Rydberg blockade on a 21-site patch of the honeycomb lattice, at detuning Δ = 4

21 atoms sit on a triangular grid of spacing 1 (dots are empty):
 1   2   .   .   3
   .   4   5   .   6
 .   7   .   8   9
   .  10  11   .  12
 .  13   .  14  15
   .  16  17   .  18
19  20   .   .  21
A radius of 1.9 blockades 58 pairs. No such pair may be doubly excited. In units of half the Rabi frequency, H = −Σ σˣᵢ − Δk on the allowed configurations, where k counts excited atoms and Δ = 4. Bound the lowest energy E₀.

Bounds, including those on Hψ/ψ, ⟨k⟩ and the cliques' levels, are rounded outwards (lower ones down, upper ones up) unless marked ≈. Widths come from the printed bounds.

Keeping the blockade only inside the cliques {1,2,4}, {3,5}, {6,8,9,12}, {7,10,11,13}, {14,15,17}, {16,19,20}, {18,21} enlarges the space, which can only lower the energy. Each clique is then a superatom whose drive grows as √size, with lowest level −(4 + √(16 + 4×4))/2 > −4.829, −(4 + √(16 + 4×3))/2 > −4.646 and −(4 + √(16 + 4×2))/2 > −4.45, so E₀ ≥ −2×4.829 − 3×4.646 − 2×4.45 = −32.496.

Off-diagonal elements are ≤ 0, so E₀ ≥ min Hψ/ψ for any ψ > 0 (Barta). The N(k) configurations with k excitations leave at most F(k) atoms free to be excited. Take ψ = 1.54ᵏ. Then Hψ/ψ (last column) is lowest for an excited set that leaves the most free:
k | N | such a set | its free atoms | F | −k/1.54 − 4k − 1.54F ≥
0 | 1 | {} | {1…21} | 21 | −32.34
1 | 21 | {1} | {3,5…21} | 18 | −32.37
2 | 152 | {1,19} | {3,5…15,17,18,21} | 15 | −32.4
3 | 483 | {1,3,19} | {7,8,10…15,17,18,21} | 11 | −30.89
4 | 700 | {1,3,7,8} | {15…21} | 7 | −29.38
5 | 432 | {1,3,7,8,18} | {16,17,19,20} | 4 | −29.41
6 | 91 | {1,3,7,8,17,18} | {19} | 1 | −29.44
7 | 3 | {1,3,7,8,17,18,19} | {} | 0 | −32.55
So this ψ gives E₀ ≥ −32.55. From above, ψ = 15ᵏ weights the rows by N×225ᵏ, mostly k = 6 (11.8%) and k = 7 (87.9%). The unrounded weights give ⟨k⟩ ≥ 6.876, so E₀ ≤ −(4 + 2/15)⟨k⟩ ≤ −28.42.

Now let ψ be any function of k. Barta gives E₀ ≥ −30.32 if every ratio r(k) = ψ(k+1)/ψ(k) has F(k)r(k) ≤ 30.32 − 4k − k/r(k−1). Rounding each down:
  r(0) = 30.32/21 → 1.443
  r(1) = (30.32 − 4 − 1/1.443)/18 → 1.423
  r(2) = (30.32 − 8 − 2/1.423)/15 → 1.394
  r(3) = (30.32 − 12 − 3/1.394)/11 → 1.469
  r(4) = (30.32 − 16 − 4/1.469)/7 → 1.656
  r(5) = (30.32 − 20 − 5/1.656)/4 → 1.825
  r(6) = (30.32 − 24 − 6/1.825)/1 → 3.032
and finally 30.32 − 28 − 7/3.032 ≈ 0.011 ≥ 0. This is a tridiagonal eigenproblem with squared off-diagonals (k+1)F(k) = 21, 36, 45, 44, 35, 24, 7. Rayleigh's upper bound replaces F(k) by its mean (k+1)N(k+1)/N(k), giving 21, 2²×152/21 ≈ 29.0, 3²×483/152 ≈ 28.6, 4²×700/483 ≈ 23.2, 5²×432/700 ≈ 15.4, 6²×91/432 ≈ 7.58, 7²×3/91 ≈ 1.62.

Or each excited atom brings its own factor:
atoms | neighbours | factor | true occupation ≈
1, 19 | 1: {2,4} | 3.13 | 0.95
3, 21 | 3: {5,6,9} | 1.87 | 0.26
2, 20 | 2: {1,4,5,7} | 0.6 | 0.0002
6, 18 | 6: {3,8,9,12} | 2.16 | 0.69
4, 16 | 4: {1,2,5,7,8,10} | 0.6 | <0.0001
7, 13 | 7: {2,4,5,10,11,13} | 1.74 | 0.26
12 | 12: {6,8,9,14,15,18} | 0.7 | 0.0002
5, 17 | 5: {2,3,4,7,8,9,11} | 2.16 | 0.69
9, 15 | 9: {3,5,6,8,11,12,15} | 0.28 | 0.0002
10 | 10: {4,7,8,11,13,14,16} | 1.32 | 0.43
8, 14 | 8: {4,5,6,9,10,11,12,14} | 1.74 | 0.26
11 | 11: {5,7,8,9,10,13,14,15,17} | 0.7 | <0.0001
Of the 1883 configurations, none is worse than the first of these three:
  none excited, all free: −2×3.13 − 4×0.6 − 2×1.87 − 4×2.16 − 4×1.74 − 2×0.28 − 1.32 − 2×0.7 ≥ −31.280
  {1} excited, {3,5…21} free: −4 − 1/3.13 − 2×1.87 − 4×2.16 − 4×1.74 − 2×0.28 − 1.32 − 2×0.7 − 2×0.6 − 3.13 ≥ −31.270
  {3,4,11,12,16,21} excited, none free: −24 − 2/1.87 − 2/0.6 − 2/0.7 ≥ −31.260
So E₀ ≥ −31.280, against −32.55 with one factor.

Barta's and Rayleigh's bounds, each optimized separately, with parameters counted after symmetry and widths relative to the 1.6636 that driving provably gains below −28:
  ψ(k), from the two tridiagonal eigenvalues (7 parameters): [−30.3145, −28.4749], 111%
  a factor per excited atom (12 parameters, 0.1 s): [−31.2524, −29.6583], 95.8%
  × a function of k (18 parameters, 0.1 s): [−30.0259, −29.6583], 22%
  × a factor per free atom (29 parameters, 0.3 s): [−29.7223, −29.6585], 3.8%
  × pair factors at distance 2 in the blockade graph (67 parameters, 0.9 s): [−29.6952, −29.6591], 2.2%
  eigenvector (all 1883 configurations): [−29.6637, −29.6636]

With 67 parameters, the ψ found by minimizing ⟨H⟩ has min Hψ/ψ ≈ −116.76, while Barta's best ψ has ⟨H⟩ ≈ −29.55.

Eigenvectors also give E₀ ≥ −28.0149 at Δ = 3.75 and −31.3234 at 4.25. By concavity in Δ, the ground state's ⟨k⟩ lies between 4(29.6636 − 28.0149) = 6.5948 and 4(31.3234 − 29.6636) = 6.6392. So a measurement finds one of the 3 maximum independent sets with probability ≥ ⟨k⟩ − 6 ≥ 0.5948 (numerically 0.68).